Local energies for atoms coupled to cavities on a wheel with five spokes

The bonds ⟨ij⟩ are 1–2, 1–5, 1–6, 2–3, 2–6, 3–4, 3–6, 4–5, 4–6, 5–6. N bosonic excitations hop by −Σ t(bᵢ†bⱼ + bⱼ†bᵢ). On sites 1, 2, 3, 4 and 5 a two-level atom holds at most one, at energy δ, and elsewhere a cavity holds any number, at energy 0. Enclose the lowest eigenvalue E₀ for
  (a) N = 3; t = 1 on 1–2, 1–5, 2–3, 3–4, 4–5 and 3 elsewhere; δ = 2
  (b) N = 3; t = 3; δ = −2
  (c) N = 3; t = 1; δ = 4

Bounds are rounded outwards (lower ones down, upper ones up). Percentages come from the rounded numbers as printed.

(a) Use the symmetric wavefunction ψ of the N positions, labelled by the sites' occupations. A hop from a site with n bosons then carries a factor n. No off-diagonal element is positive, so by Perron–Frobenius some ground state is nonnegative and has every symmetry. Up to the site permutations (1 2 3 4 5) and (1 2)(3 5), the amplitudes (with their weights) are ψ₁ on 111000 (30), ψ₂ on 110100 (30), ψ₃ on 110001 (30), ψ₄ on 101001 (30), ψ₅ on 100002 (15), ψ₆ on 000003 (1). The weight w counts the configurations that share an amplitude, times N!/Π nᵢ!. H is symmetric for the squared norm Σ wψ², and ⟨H⟩ = Σ wψ(Hψ)/Σ wψ². On the amplitudes, H acts as
  (Hψ)₁ = 6ψ₁ − 2ψ₂ − 6ψ₃ − 3ψ₄
  (Hψ)₂ = −2ψ₁ + 4ψ₂ − 3ψ₃ − 6ψ₄
  (Hψ)₃ = −6ψ₁ − 3ψ₂ + 4ψ₃ − 2ψ₄ − 6ψ₅
  (Hψ)₄ = −3ψ₁ − 6ψ₂ − 2ψ₃ + 2ψ₄ − 6ψ₅
  (Hψ)₅ = −12ψ₃ − 12ψ₄ − 3ψ₆
  (Hψ)₆ = −45ψ₅
The row sums are −5, −7, −13, −15, −27, −45, so E₀ ≥ −45 (Gershgorin).

For any positive ψ, the lowest level is a weighted average of the entry-by-entry ratios Hψ/ψ, as the overlap of ψ with that nonnegative ground state shows. So the least ratio is a lower bound (Barta), while ⟨H⟩ is an upper bound. ψ = (1, 1, 1, 1, 2, 5) gives Hψ = (−5, −7, −19, −21, −39, −90), with ratios −5, −7, −19, −21, −19.5, −18. The least gives E₀ ≥ −21, and ⟨H⟩ = (−150 − 210 − 570 − 630 − 1170 − 450)/(30 + 30 + 30 + 30 + 60 + 25) = −636/41 ≤ −15.5121.

ψ = (2, 2, 4, 4, 8, 19) gives Hψ = (−28, −32, −58, −66, −153, −360), with ratios of about −14, −16, −14.5, −16.5, −19.125, −18.95. The least gives E₀ ≥ −153/8 = −19.125, and ⟨H⟩ = (−1680 − 1920 − 6960 − 7920 − 18360 − 6840)/(120 + 120 + 480 + 480 + 960 + 361) ≤ −17.3264.

ψ = (5, 5, 10, 11, 25, 64) gives Hψ = (−73, −86, −177, −193, −444, −1125), with ratios of about −14.6, −17.2, −17.7, −17.55, −17.76, −17.58. The least gives E₀ ≥ −17.76, and ⟨H⟩ = (−10950 − 12900 − 53100 − 63690 − 166500 − 72000)/(750 + 750 + 3000 + 3630 + 9375 + 4096) ≤ −17.5519.

Hence −17.76 ≤ E₀ ≤ −17.5519, a gap of 1.2% of the trial energy's depth below the best unsymmetrized configuration (at 0). Numerically (uncertified) E₀ ≈ −17.5673, so the lower bound has 93% of the slack.

(b) Now
  (Hψ)₁ = −6ψ₁ − 6ψ₂ − 6ψ₃ − 3ψ₄
  (Hψ)₂ = −6ψ₁ − 12ψ₂ − 3ψ₃ − 6ψ₄
  (Hψ)₃ = −6ψ₁ − 3ψ₂ − 4ψ₃ − 6ψ₄ − 6ψ₅
  (Hψ)₄ = −3ψ₁ − 6ψ₂ − 6ψ₃ − 10ψ₄ − 6ψ₅
  (Hψ)₅ = −12ψ₃ − 12ψ₄ − 8ψ₅ − 3ψ₆
  (Hψ)₆ = −45ψ₅
The row sums are −21, −27, −25, −31, −35, −45, so E₀ ≥ −45.

ψ = (2, 2, 3, 3, 4, 6) gives Hψ = (−51, −63, −72, −90, −122, −180), with ratios −25.5, −31.5, −24, −30, −30.5, −30. The least gives E₀ ≥ −63/2 = −31.5, and ⟨H⟩ = (−3060 − 3780 − 6480 − 8100 − 7320 − 1080)/(120 + 120 + 270 + 270 + 240 + 36) = −2485/88 ≤ −28.2386.

ψ = (6, 7, 8, 10, 13, 20) gives Hψ = (−156, −204, −227, −286, −380, −585), with ratios of about −26, −29.14, −28.375, −28.6, −29.23, −29.25. The least gives E₀ ≥ −117/4 = −29.25, and ⟨H⟩ = (−28080 − 42840 − 54480 − 85800 − 74100 − 11700)/(1080 + 1470 + 1920 + 3000 + 2535 + 400) ≤ −28.5439.

ψ = (22, 29, 33, 42, 57, 90) gives Hψ = (−630, −831, −945, −1200, −1626, −2565), with ratios of about −28.64, −28.66, −28.64, −28.57, −28.53, −28.5. The least gives E₀ ≥ −831/29 ≥ −28.6552, and ⟨H⟩ = (−415800 − 722970 − 935550 − 1512000 − 1390230 − 230850)/(14520 + 25230 + 32670 + 52920 + 48735 + 8100) ≤ −28.5846.

Hence −28.6552 ≤ E₀ ≤ −28.5846, a gap of 0.31% of the trial energy's depth below the best unsymmetrized configuration (at −6). Numerically E₀ ≈ −28.5848, so the lower bound has over 99% of the slack.

(c) Now
  (Hψ)₁ = 12ψ₁ − 2ψ₂ − 2ψ₃ − ψ₄
  (Hψ)₂ = −2ψ₁ + 10ψ₂ − ψ₃ − 2ψ₄
  (Hψ)₃ = −2ψ₁ − ψ₂ + 8ψ₃ − 2ψ₄ − 2ψ₅
  (Hψ)₄ = −ψ₁ − 2ψ₂ − 2ψ₃ + 6ψ₄ − 2ψ₅
  (Hψ)₅ = −4ψ₃ − 4ψ₄ + 2ψ₅ − ψ₆
  (Hψ)₆ = −15ψ₅
The row sums are 7, 5, 1, −1, −7, −15, so E₀ ≥ −15.

ψ = (1, 1, 1, 1, 2, 6) gives Hψ = (7, 5, −1, −3, −10, −30), with ratios 7, 5, −1, −3, −5, −5. The least gives E₀ ≥ −5, and ⟨H⟩ = (210 + 150 − 30 − 90 − 300 − 180)/(30 + 30 + 30 + 30 + 60 + 36) = −10/9 ≤ −1.1111.

ψ = (2, 2, 4, 5, 16, 60) gives Hψ = (7, 2, −16, −16, −64, −240), with ratios 3.5, 1, −4, −3.2, −4, −4. The least gives E₀ ≥ −4, and ⟨H⟩ = (420 + 120 − 1920 − 2400 − 15360 − 14400)/(120 + 120 + 480 + 750 + 3840 + 3600) = −1118/297 ≤ −3.7643.

Hence −4 ≤ E₀ ≤ −3.7643, a gap of 6.3% of the trial energy's depth below the best unsymmetrized configuration (at 0). Numerically E₀ ≈ −3.8631, so the lower bound has 58% of the slack.